Moment bounds for two spin-3/2 ions joined by a ligand at 80°

The cluster has eight orbitals and 10 electrons, with model parameters in eV:
- ions A and B: orbitals d₁, d₂ and d₃ at ε = −12; U = 6, J = 1
- ligand L: orbitals x and y at ε = −6; U = 3, J = 0.6
Each atom has Σ εᵢnᵢ + U Σ nᵢ↑nᵢ↓, plus Kanamori's (U − 5J/2)nᵢnⱼ − 2J Sᵢ·Sⱼ + J(c†ᵢ↑c†ᵢ↓cⱼ↓cⱼ↑ + h.c.) for each pair of its orbitals. The hopping −t Σσ (c†ᵢσ cⱼσ + h.c.) has t = 0.96 for A(d₁)–L(x); t = −0.96 for B(d₁)–L(x); t = 1.15 for A(d₁)–L(y) and B(d₁)–L(y); t = 0.1 for A(d₁)–B(d₁).

E(S) is this finite model's lowest energy with total spin S, measured from −66 eV, the rounded minimum without hopping. Do high-degree operators on single atoms or bilinears between atoms give the better lower bound?

Bounds are rounded outwards (lower ones down, upper ones up). Gaps and percentages come from the printed numbers, and those marked ≤ are rounded up.

Writing n(s) for n electrons with spin s, the interacting atoms have these lowest energies at and near their fillings:
- A and B: 2(0) at −19; 2(1) at −21; 3(1/2) at −24; 3(3/2) at −27; 4(0) at −23; 4(1) at −25
- L: 2(0) at −9.6; 2(1) at −10.8; 3(1/2) at −12; 4(0) at −12

Without hopping, a lowest state has 3(3/2) on A, 4(0) on L and 3(3/2) on B, at −27 − 12 − 27. With it, numerical eigenvectors give E(0) ≤ −1.5305, E(1) ≤ −1.53428, E(2) ≤ −1.54164 and E(3) ≤ −1.55245. For certified lower bounds we minimize ⟨H⟩ over symmetric moments that make ⟨X†Y⟩ positive semidefinite for X and Y in one list for the whole cluster, in a state annihilated by Σnᵢ − 10, by the total Sᶻ − S and S⁺, and by operators that lead to an impossible sector. The list always has 1, c, c† and the bilinears within each atom.

One route adds the bilinears between atoms, which gives the D, Q and G conditions. The other makes each interacting atom's density matrix positive, and adds the spin-½ parts of its cubic operators c†cc and quintic ones c†c†ccc, with adjoints, in which just one orbital, a hopping one, appears an odd number of times. For example, with A's orbitals numbered in order, the commutator of c₁↑ with that atom's energy is −12c₁↑ + 6n₁↓c₁↑ + 3n₂↑c₁↑ + 4n₂↓c₁↑ − S⁻₂c₁↓ + c†₁↓c₂↓c₂↑ + 3n₃↑c₁↑ + 4n₃↓c₁↑ − S⁻₃c₁↓ + c†₁↓c₃↓c₃↑. Spin dressing adds Sᶻc↑ + S⁻c↓, with an ion's spin and another atom's hopping electron.

constraints | moments for each S | seconds | E(1) ≥ | E(2) ≥ | E(3) ≥ | gap/|E(2)|
atomic density matrices | 249, 249, 249 | 0.7 | −2.288 | −2.129 | −1.5998 | 38%
those + cubic | 489, 489, 489 | 2.2 | −1.767 | −1.683 | −1.55246 | 9.2%
those + cubic + quintic | 1769, 1769, 1769 | 60 | −1.731 | −1.666 | −1.55246 | 8.1%
DQG | 364, 364, 364 | 1.4 | −1.5442 | −1.54241 | −1.55246 | 0.050%
DQG + atomic density matrices | 447, 447, 447 | 3.7 | −1.5426 | −1.54213 | −1.55246 | 0.032%
both routes | 1887, 1887, 1887 | 70 | −1.5418 | −1.54198 | −1.55246 | 0.022%
both + spin dressing | 2343, 2343, 2343 | 129 | −1.5364 | −1.54195 | −1.55246 | 0.020%

For the quintet, which hopping takes down to −1.54 eV, the atomic route leaves 162 times the gap that DQG does. The trial states put the quintet 10.81 meV above the septet, and the table proves at least 10.5 meV. These are some uncertified optimal moments for S = 2, each rounded on its own, where a hop is Σσ (c†c + h.c.).

mean of | first row | with cubic | DQG | last row | trial state, symmetrized
electrons in A(d₁) | 1.000 | 1.163 | 1.198 | 1.198 | 1.198
electrons in A(d₂) | 1.185 | 1.040 | 1.000 | 1.000 | 1.000
electrons in L(x) | 1.777 | 1.806 | 1.833 | 1.833 | 1.834
electrons in L(y) | 1.481 | 1.706 | 1.770 | 1.770 | 1.771
electrons in B(d₁) | 1.000 | 1.163 | 1.198 | 1.198 | 1.198
electrons in B(d₂) | 1.185 | 1.040 | 1.000 | 1.000 | 1.000
spin squared on A | 3.071 | 3.319 | 3.403 | 3.403 | 3.404
spin squared on B | 3.071 | 3.319 | 3.403 | 3.403 | 3.404
hop A(d₁)–L(x) | 0.588 | 0.562 | 0.517 | 0.517 | 0.517
hop A(d₁)–L(y) | 1.125 | 0.705 | 0.602 | 0.602 | 0.602
hop A(d₁)–B(d₁) | −0.446 | −0.034 | 0.012 | 0.013 | 0.013
hop L(x)–B(d₁) | −0.588 | −0.562 | −0.517 | −0.517 | −0.517
spin product of A and B | −0.184 | −0.431 | −0.666 | −0.666 | −0.667

Scaling every hopping changes the comparison as follows, leaving out S = 3 (within 1 meV throughout).

S | factor | E(S) ≤ | with cubic | gap | DQG | gap
1 | 0.25 | −0.13441 | −0.1383 | 2.9% | −0.13459 | 0.13%
1 | 0.5 | −0.4859 | −0.5271 | 8.5% | −0.4878 | 0.39%
1 | 2 | −4.1424 | −5.045 | 22% | −4.341 | 4.8%
1 | 4 | −14.5291 | −14.647 | 0.81% | −14.5891 | 0.41%
2 | 0.25 | −0.13460 | −0.1373 | 2.0% | −0.13462 | ≤0.02%
2 | 0.5 | −0.48758 | −0.5111 | 4.8% | −0.48768 | 0.021%
2 | 2 | −4.1591 | −4.803 | 15% | −4.1668 | 0.19%
2 | 4 | −12.3694 | −12.753 | 3.1% | −12.3999 | 0.25%